Temple and Schur bounds for Cr₂Mn₂ as a butterfly

Sites 1, 2 are Cr³⁺ (s = 3/2); sites 3, 4 are Mn²⁺ (s = 5/2). H = Σ J Sᵢ·Sⱼ over 5 bonds (model values, cm⁻¹):
J = 9 on 2–4
J = 8 on 1–3, 2–3
J = 7 on 1–4
J = 6 on 1–2
Bound E(S), the lowest energy of total spin S, and find the ground state's spin.

Bounds are rounded outwards (lower ones down, upper ones up), and the squared elements w and the terms of Schur's sum are rounded up. Errors and differences come from the printed numbers.

With S(…) summing spins, H is H₀ = 6 S₁·S₂ + 8 S(1,2)·S(3,4) plus V = −S₁·S₄ + S₂·S₄. If S(1,2) and S(3,4) have spins a and b, H₀ has Kambe's levels ε = −a(a+1) − 4 b(b+1) + 4 S(S+1) − 22.5. Piece by piece,
  −S₁·S₄ ≥ −(3/2)×(5/2) = −3.75
  S₂·S₄ ≥ −(3/2)×(5/2 + 1) = −5.25
So V ≥ −3.75 − 5.25 = −9.

By Weyl, a sector's nth level is at least its nth ε − 9; ρ is this bound for n = 2. Its first Kambe state has ⟨H⟩ = η ≥ E, where each bond of V adds J × projection factors × the dot product of the groups it joins. V's squared elements w to other states follow from 6j symbols, and only nonzero ones are listed. Temple gives E ≥ η − Σw/(ρ − η) if η < ρ. The Schur complement gives E ≥ L if L < ρ and Σ w/(ε − 9 − L) ≤ η − L.

S = 2, 14 multiplets: (a, b) = (3, 5) at ε = −130.5, (3, 4) at −90.5, (2, 4) at −84.5, (3, 3) at −58.5, …
  η = −130.5 − 1×(1/2)×(1/2)×(−18) + 1×(1/2)×(1/2)×(−18) = −130.5, and ρ = −99.5.
  To (2, 4) at −84.5: w = (−1 − 1)²×55/48 < 4.584
  Temple: E ≥ −130.5 − 4.584/31 ≥ −130.6479.
  Schur: L = −130.6235 works, as 4.584/37.1235 ≤ 0.12348 ≤ 0.1235.

S = 1, 10 multiplets: (a, b) = (3, 4) at ε = −106.5, (3, 3) at −74.5, (2, 3) at −68.5, (3, 2) at −50.5, …
  η = −106.5 − 1×(1/2)×(1/2)×(−15) + 1×(1/2)×(1/2)×(−15) = −106.5, and ρ = −83.5.
  To (2, 3) at −68.5: w = (−1 − 1)²×15/7 < 8.572
  Temple: E ≥ −106.5 − 8.572/23 ≥ −106.8727.
  Schur: L = −106.7927 works, as 8.572/29.2927 ≤ 0.29264 ≤ 0.2927.

S = 3, 15 multiplets: (a, b) = (3, 5) at ε = −106.5, (2, 5) at −100.5, (3, 4) at −66.5, (2, 4) at −60.5, …
  η = −106.5 − 1×(1/2)×(1/2)×(−15) + 1×(1/2)×(1/2)×(−15) = −106.5, and ρ = −109.5.
  To (2, 5) at −100.5: w = (−1 − 1)²×9/8 = 4.5
  To (2, 4) at −60.5: w = (−1 − 1)²×11/12 < 3.667
  Temple fails, as η ≥ ρ.
  Schur: L = −110.6172 works, as 4.5/1.1172 + 3.667/41.1172 ≤ 4.02793 + 0.08919 = 4.11712 ≤ 4.1172.

Diagonalization certifies −130.599924 ≤ E(2) ≤ −130.599923. Errors from that upper end, relative to η − E ≈ −130.5 + 130.599923 = 0.099923, with Schur and Ritz keeping the lowest Kambe states exactly:
  Weyl: ≥ −139.5 (8907%)
  Temple: ≥ −130.6479 (48%)
  1 state: ≥ −130.6235 (24%), ≤ −130.5 (100%)
  2 states: ≥ −130.6237 (24%), ≤ −130.5000 (100%)
  3 states: ≥ −130.599968 (0.045%), ≤ −130.59955 (0.37%)
  5 states: ≥ −130.599968 (0.045%), ≤ −130.59956 (0.36%)
  9 states: ≥ −130.599924 (<0.01%), ≤ −130.599922 (<0.01%)
Schur's bound holds at every size, but need not rise with it.
With the true second level, about −91.09, in place of ρ, Temple's formula would give −130.5 − 4.584/39.41 ≈ −130.6163, an error of 16%.

For other spins Weyl gives E(0) ≥ −91.5 from (3, 3), E(4) ≥ −83.5 from (3, 5), E(5) ≥ −43.5 from (3, 5), and no less for the rest. So S = 2 is lowest, by between −110.6172 + 130.599923 = 19.982723 and −106.5 + 130.599924 = 24.099924 cm⁻¹.